Stability against breakup of charges (−2, −1, −1, +5, −1) of masses (10, 5, 5, 1.5, 1) in a plane

Five point charges move in a continuous plane, with H = Σ pᵢ²/2mᵢ + Σᵢ<ⱼ qᵢqⱼ/rᵢⱼ and ħ = 1. Particles 1 to 5 have charges −2, −1, −1, +5, −1 and masses 10, 5, 5, 1.5, 1. E is the bottom of the spectrum, at zero total momentum, with identical particles symmetric in space. Labels such as 14 name groups of particles. Is there a bound state, and by how much?

All bounds are rounded outwards (lower ones down, upper ones up). Percentages come from the printed numbers and, except the first trial function's, are rounded down.

By the HVZ theorem the continuum starts at the lowest breakup into two fragments. A trial energy proves binding only against lower bounds on those. A fragment with no attraction counts as 0, and a pair with attraction −g/r and ν = 1/mᵢ + 1/mⱼ has −2g²/ν. Triples are bounded below by a verified local energy (Barta) or by their pairs, and quadruples by a splitting into triples. Upper bounds come from Gaussians or from their own breakups. Rounded outwards:
14: g = 10, ν = 23/30, energy [−260.87, −260.86]
24, 34: g = 5, ν = 13/15, energy [−57.70, −57.69]
45: g = 5, ν = 5/3, energy −30
124, 134: [−307.20, −305.94], at least 17% below its pair 14
145: [−278.07, −276.64], at least 6.0% below its pair 14
234: [−115.08, −114.73], at least 98% below its pair 24
245, 345: [−82.82, −82.48], at least 42% below its pair 24
1234: [−346.49, −335.88]
1245, 1345: [−318.03, −313.99]
2345: [−134.12, −131.27]

The breakups, up to symmetry, are:
fragments | their charges | energy
1234 + 5 | +1, −1 | [−346.49, −335.88]
1245 + 3 | +1, −1 | [−318.03, −313.99]
124 + 35 | +2, −2 | [−307.20, −305.94]
145 + 23 | +2, −2 | [−278.07, −276.64]
235 + 14 | −3, +3 | [−260.87, −260.86]
2345 + 1 | +2, −2 | [−134.12, −131.27]
234 + 15 | +3, −3 | [−115.08, −114.73]
245 + 13 | +3, −3 | [−82.82, −82.48]
125 + 34 | −4, +4 | [−57.70, −57.69]
123 + 45 | −4, +4 | −30
1235 + 4 | −5, +5 | 0
The lowest is 1234 + 5. If the lowest breakup has oppositely charged fragments, their 1/r tail binds them. Here every breakup is of that type. So the system is bound whatever a trial function gives.

A first trial function is exp(−Σ aᵢⱼrᵢⱼ²), with a₁₄ = 260, a₂₄ = a₃₄ = 17, a₄₅ = 0.73 and the rest zero. Its kinetic energy is Σaν ≈ (260 × 23/30 + 2 × 17 × 13/15 + 0.73 × 5/3) ≈ 230. Each ⟨1/r⟩ is √(2π/Ω), where Ω is the pair's resistance in a network of conductances aᵢⱼ: Ω₁₂ = Ω₁₃ = 0.06267, Ω₁₄ = 0.003846, Ω₁₅ = 1.374, Ω₂₃ = 0.1176, Ω₂₄ = Ω₃₄ = 0.05882, Ω₂₅ = Ω₃₅ = 1.429, Ω₄₅ = 1.370. The potential energy is 4 × 10.01 − 10 × 40.42 + 2 × 2.138 + 7.309 − 10 × 10.34 + 2 × 2.097 − 5 × 2.142 ≈ −462. The total, about −232, is 33% short of −346.49.

Sums of such Gaussians, symmetrized and with every aᵢⱼ locally optimized as a random search adds terms, under a growing cap on their widths, give in ball arithmetic the upper bounds U. Margins are relative, and rounded down.
Gaussians | U | margin below −346.49 | below −335.88 (no proof) | seconds
1 | −268 | −22.7% | −20.3% | 0.04
4 | −329 | −5.05% | −2.05% | 0.2
12 | −336 | −3.03% | 0.0357% | 0.8
35 | −337.90 | −2.48% | 0.601% | 2.3
100 | −338.30 | −2.37% | 0.720% | 7.3
300 | −338.36 | −2.35% | 0.738% | 44

The system is bound, as argued above. But U doesn't get below −346.49, so no least binding energy is proved. A separate splitting of H into triples gives E ≥ −353.3, so the binding energy is at most 17.5.

In the last trial state (⟨1/r⟩ is rounded so as to raise the energy, and ⟨r⟩ is uncertified):
pairs | qᵢqⱼ | ⟨1/r⟩ | ⟨r⟩ | ⟨r⟩ of the pair alone
12, 13 | +2 | 21.654 | 0.0775 | –
14 | −10 | 53.187 | 0.0371 | 0.0383
15 | +2 | 4.7175 | 0.433 | –
23 | +1 | 15.392 | 0.105 | –
24, 34 | −5 | 24.073 | 0.0791 | 0.0867
25, 35 | +1 | 4.3675 | 0.441 | –
45 | −5 | 4.8588 | 0.434 | 0.167